Bounds on the charge dispersion of a superconducting island with Josephson energy −3 cos 3φ + 4 cos 4φ

A superconducting island has H = 4(n − g)² + V in units of its charging energy e²/2C, with V = −3 cos 3φ + 4 cos 4φ. The phase φ has period 2π, and n = −i d/dφ counts Cooper pairs, with no cut-off. The offset charge is g. Bound the charge dispersion, Δ, which is the ground energy at g = ½ minus that at g = 0.

Bounds, including derived ones, are rounded outwards (lower ones down, upper ones up). The relative width of Δ's interval comes from the printed numbers.

Gauging g away makes ψ periodic at g = 0 and antiperiodic at g = ½. Let E₀ be the lowest periodic level, and E₊ and E₋ the lowest even and odd antiperiodic ones, so that Δ = min(E₊, E₋) − E₀. In z = cos φ, V = 32z⁴ − 12z³ − 32z² + 9z + 4. Each of these states has the sign of a known function G, so μₜ = ∫zᵗ Gψ dφ are moments of a positive measure (Handy and Bessis). Write (H − E)Gh = GR, with primes for d/dz. Then ∫GRψ = 0 for h = zᵗ is their recursion, and their Hankel minors are nonnegative.
For E₀, with G = 1 and μ₀ = 1:
  R = (4z² − 4)h″ + 4zh′ + (32z⁴ − 12z³ − 32z² + 9z + 4 − E)h
  32μₜ₊₄ − 12μₜ₊₃ − 32μₜ₊₂ + 9μₜ₊₁ + [4(t² + 1) − E]μₜ − 4t(t − 1)μₜ₋₂ = 0
  μ₄ = (−4 + E − 9μ₁ + 32μ₂ + 12μ₃)/32
  μ₅ = (−12 + 3E − 91μ₁ + 8Eμ₁ + 24μ₂ + 292μ₃)/256
  μ₆ = (220 + 73E − 849μ₁ + 24Eμ₁ + 840μ₂ + 64Eμ₂ + 1068μ₃)/2048
  μ₂μ₄ − μ₃² = (−4μ₂ + Eμ₂ − 9μ₁μ₂ + 32μ₂² + 12μ₂μ₃ − 32μ₃²)/32 ≥ 0
For E₊, with G = cos(φ/2) and μ₀ = 1:
  R = (4z² − 4)h″ + (8z − 4)h′ + (32z⁴ − 12z³ − 32z² + 9z + 5 − E)h
  32μₜ₊₄ − 12μₜ₊₃ − 32μₜ₊₂ + 9μₜ₊₁ + [(4t² + 4t + 5) − E]μₜ − 4tμₜ₋₁ − 4t(t − 1)μₜ₋₂ = 0
  μ₄ = (−5 + E − 9μ₁ + 32μ₂ + 12μ₃)/32
  μ₅ = (17 + 3E − 131μ₁ + 8Eμ₁ + 24μ₂ + 292μ₃)/256
  μ₆ = (243 + 73E − 457μ₁ + 24Eμ₁ + 264μ₂ + 64Eμ₂ + 1068μ₃)/2048
  μ₂μ₄ − μ₃² = (−5μ₂ + Eμ₂ − 9μ₁μ₂ + 32μ₂² + 12μ₂μ₃ − 32μ₃²)/32 ≥ 0
For E₋, with G = sin(φ/2) and μ₀ = 1:
  R = (4z² − 4)h″ + (8z + 4)h′ + (32z⁴ − 12z³ − 32z² + 9z + 5 − E)h
  32μₜ₊₄ − 12μₜ₊₃ − 32μₜ₊₂ + 9μₜ₊₁ + [(4t² + 4t + 5) − E]μₜ + 4tμₜ₋₁ − 4t(t − 1)μₜ₋₂ = 0
  μ₄ = (−5 + E − 9μ₁ + 32μ₂ + 12μ₃)/32
  μ₅ = (−47 + 3E − 131μ₁ + 8Eμ₁ + 24μ₂ + 292μ₃)/256
  μ₆ = (51 + 73E − 1481μ₁ + 24Eμ₁ + 264μ₂ + 64Eμ₂ + 1068μ₃)/2048
  μ₂μ₄ − μ₃² = (−5μ₂ + Eμ₂ − 9μ₁μ₂ + 32μ₂² + 12μ₂μ₃ − 32μ₃²)/32 ≥ 0

An h with R > 0 contradicts this, and so excludes E. For G = 1 and E = −0.265,
  h = z⁸ − 1.4z⁷ − 1.5z⁶ + 2.77z⁵ − 7.6z⁴ + 3.86z³ + 7.952z² − 4.908z + 14.934
  h′ = 8z⁷ − 9.8z⁶ − 9z⁵ + 13.85z⁴ − 30.4z³ + 11.58z² + 15.904z − 4.908
  h″ = 56z⁶ − 58.8z⁵ − 45z⁴ + 55.4z³ − 91.2z² + 23.16z + 15.904
  R = 32z¹² − 56.8z¹¹ − 63.2z¹⁰ + 160.44z⁹ + 19.225z⁸ − 167.791z⁷ + 29.8765z⁶ + 79.61405z⁵ − 21.754z⁴ − 16.7611z³ + 3.88728z² + 1.20138z + 0.07751
R is positive for −1 < z < 1, with minimum 0.010 at z ≈ −0.103. As h > 0 too, the local energy E + R/h exceeds E, and E₀ > −0.265 (Barta).
For G = 1 and E = −0.25,
  h = −z⁸ + 1.4z⁷ + 1.5z⁶ − 2.76z⁵ + 7.7z⁴ − 3.936z³ − 8.065z² + 4.95z − 15.115
  h′ = −8z⁷ + 9.8z⁶ + 9z⁵ − 13.8z⁴ + 30.8z³ − 11.808z² − 16.13z + 4.95
  h″ = −56z⁶ + 58.8z⁵ + 45z⁴ − 55.2z³ + 92.4z² − 23.616z − 16.13
  R = −32z¹² + 56.8z¹¹ + 63.2z¹⁰ − 160.12z⁹ − 16.13z⁸ + 163.818z⁷ − 35.713z⁶ − 72.498z⁵ + 25.101z⁴ + 12.771z³ − 4.68625z² − 0.7335z + 0.28125
R is positive for −1 < z < 1, with minimum 0.0069 at z ≈ −0.375. Here h < 0, so the local energy E + R/h is below E, and E₀ < −0.25.
For G = sin(φ/2) and E = 0.59,
  h = z⁸ − 2z⁷ − 0.9z⁶ + 3.7z⁵ − 9.8z⁴ + 7z³ + 8.36z² − 7.91z + 22.405
  h′ = 8z⁷ − 14z⁶ − 5.4z⁵ + 18.5z⁴ − 39.2z³ + 21z² + 16.72z − 7.91
  h″ = 56z⁶ − 84z⁵ − 27z⁴ + 74z³ − 117.6z² + 42z + 16.72
  R = 32z¹² − 76z¹¹ − 36.8z¹⁰ + 202.2z⁹ − 54.79z⁸ − 209.72z⁷ + 95.251z⁶ + 109.077z⁵ − 37.858z⁴ − 26.43z³ + 3.7576z² + 2.3619z + 0.28605
R is positive for −1 < z < 1, with minimum 0.016 at z ≈ −0.961. Also h > 0, so E₋ > 0.59.
For G = sin(φ/2) and E = 0.612,
  h = −z⁸ + 2z⁷ + 0.9z⁶ − 3.66z⁵ + 9.9z⁴ − 7.04z³ − 8.37z² + 8.01z − 22.495
  h′ = −8z⁷ + 14z⁶ + 5.4z⁵ − 18.3z⁴ + 39.6z³ − 21.12z² − 16.74z + 8.01
  h″ = −56z⁶ + 84z⁵ + 27z⁴ − 73.2z³ + 118.8z² − 42.24z − 16.74
  R = −32z¹² + 76z¹¹ + 36.8z¹⁰ − 200.92z⁹ + 57.532z⁸ + 205.916z⁷ − 97.9508z⁶ − 98.52008z⁵ + 42.7612z⁴ + 20.67848z³ − 5.35756z² − 1.22712z + 0.29194
R is positive for −1 < z < 1, with minimum 0.015 at z ≈ −0.827. Here h < 0, so the local energy E + R/h is below E, and E₋ < 0.612.
Together these prove 0.84 < E₋ − E₀ < 0.877. The table has the best bounds found as more moments are used, each with an exactly checked h. Diagonalization guides the search for E.

moments up to | E₀ | E₊ | E₋ | Δ | seconds
z⁴ | [−6.39, 7.05] | [−5.37, 8.05] | [−5.40, 8.01] | ≤ 14.4 | 0.1
z⁶ | [−5.37, 3.55] | [−1.93, 3.69] | [−4.80, 6.56] | ≤ 9.06 | 0.1
z⁸ | [−0.63, 0.02] | [0.64, 1.04] | [0.18, 1.03] | [0.16, 1.66] | 0.1
z¹⁰ | [−0.54, 0.02] | [0.77, 0.91] | [0.37, 0.87] | [0.35, 1.41] | 0.1
z¹² | [−0.263, −0.252] | [0.8435, 0.8503] | [0.594, 0.610] | [0.846, 0.873] | 0.2
z¹⁶ | [−0.257403, −0.257338] | [0.847363, 0.847415] | [0.60170, 0.60182] | [0.859038, 0.859223] | 0.3

The last interval for Δ has a width of 2.2×10⁻⁴ times its midpoint. At g = ½ the ground state is odd about φ = 0 in this gauge, and the first excitation energy lies in [0.245543, 0.245715].

The same method gives Δ as the capacitance is scaled, with V and the unit of energy kept.

factor | Δ
0.5 | [1.926483, 1.926506]
1 | [0.859038, 0.859223]
2 | [0.2676309, 0.2676407]
3 | [0.082978, 0.083026]